The quadrupole polarizability of a harmonic well with a repulsive 1/r² core, in two dimensions

One particle moves in the 2D continuum with H = −½∇² + V and V = 9/(2r²) + r²/2. The positive function ψ = r³ exp(−r²/2) solves Hψ = Eψ with E = 4, and so is the ground state. For W = r² cos 2φ, bound α = 2⟨Wψ|(H − E)⁻¹|Wψ⟩/⟨ψ|ψ⟩ from both sides, using only averages in ψ. Bounds are rounded outwards. Widths are taken from the printed bounds; other table entries, intermediate steps and diagnostics use unrounded values.

As an exception, percentages come from the printed numbers.

The density ψ² has ⟨r²⟩ = 4, ⟨r⁴⟩ = 20 and ⟨r⁶⟩ = 120. With u = rψ′/ψ, ⟨u²r²⟩ = 36, ⟨u²r⁴⟩ = 300 and ⟨u²r⁶⟩ = 2760, and by parts ⟨2urᵏ⟩ = −(k + 2)⟨rᵏ⟩. The angular factor Y = cos 2φ has mean square 1/2, and −r²∇²Y = 4Y.

For a trial response Fψ, the energy above E is ½⟨|∇F|²⟩, so Hylleraas's principle reads α ≥ ⟨4FW − |∇F|²⟩. With F = f(r)Y this is (1/2)⟨4fr² − f′² − 4f²/r²⟩. The best multiple of r² gives Kirkwood's α ≥ (1/2)×40²/32 = 25. Adding r⁴ gives the matrix [32, 240; 240, 2400] and source v = (40, 240), so f = 2r² − r⁴/10 and α ≥ (1/2)×56 = 28.

From above, take any flow J that carries the induced charge, −∇·(ψ²J) = 2ψ²W. Then ⟨4FW − |∇F|²⟩ = ⟨|J|² − |J − ∇F|²⟩, so α ≤ ⟨|J|²⟩ (Thomson's principle), with no need for a gap. For J = aY r̂ + br∇Y, any a(r) fixes 4b = 2r³ + ra′ + (1 + 2u)a, and α ≤ (1/2)⟨a² + 4b²⟩. A purely angular flow gives α ≤ (1/2)⟨r⁶⟩ = 60. For a = cr, the bound is (1/8)[480 − 2×160c + Bc²], with B = 4×36 − 8×4 = 112. At c = 10/7 it is α ≤ 220/7 ≈ 31.43. Two terms have B = [112, 720; 720, 5760] and the source 4v, so a = 20r/11 − 2r³/33 and α ≤ 340/11 ≈ 30.910.

With n terms on each side (powers 2, 4, 6, 8, … in f, and one lower in a):
n | ms | α ≥ | α ≤ | width/α
1 | 0.6 | 25.0 | 31.5 | 21%
2 | 2 | 28.0 | 31.0 | 9.8%
3 | 4 | 29.2 | 30.8 | 5.2%
4 | 7 | 29.80 | 30.67 | 2.8%
6 | 29 | 30.27 | 30.62 | 1.1%
8 | 28 | 30.43 | 30.60 | 0.56%
12 | 76 | 30.535 | 30.590 | 0.18%

Before rounding, the width is exactly ⟨|J − ∇F|²⟩. Kirkwood's value, 25, is 18% too low. Read backwards with the last row, Unsöld's α ≤ 2⟨W²⟩/Δ limits the gap Δ from E to this channel's spectrum to at most 0.6550.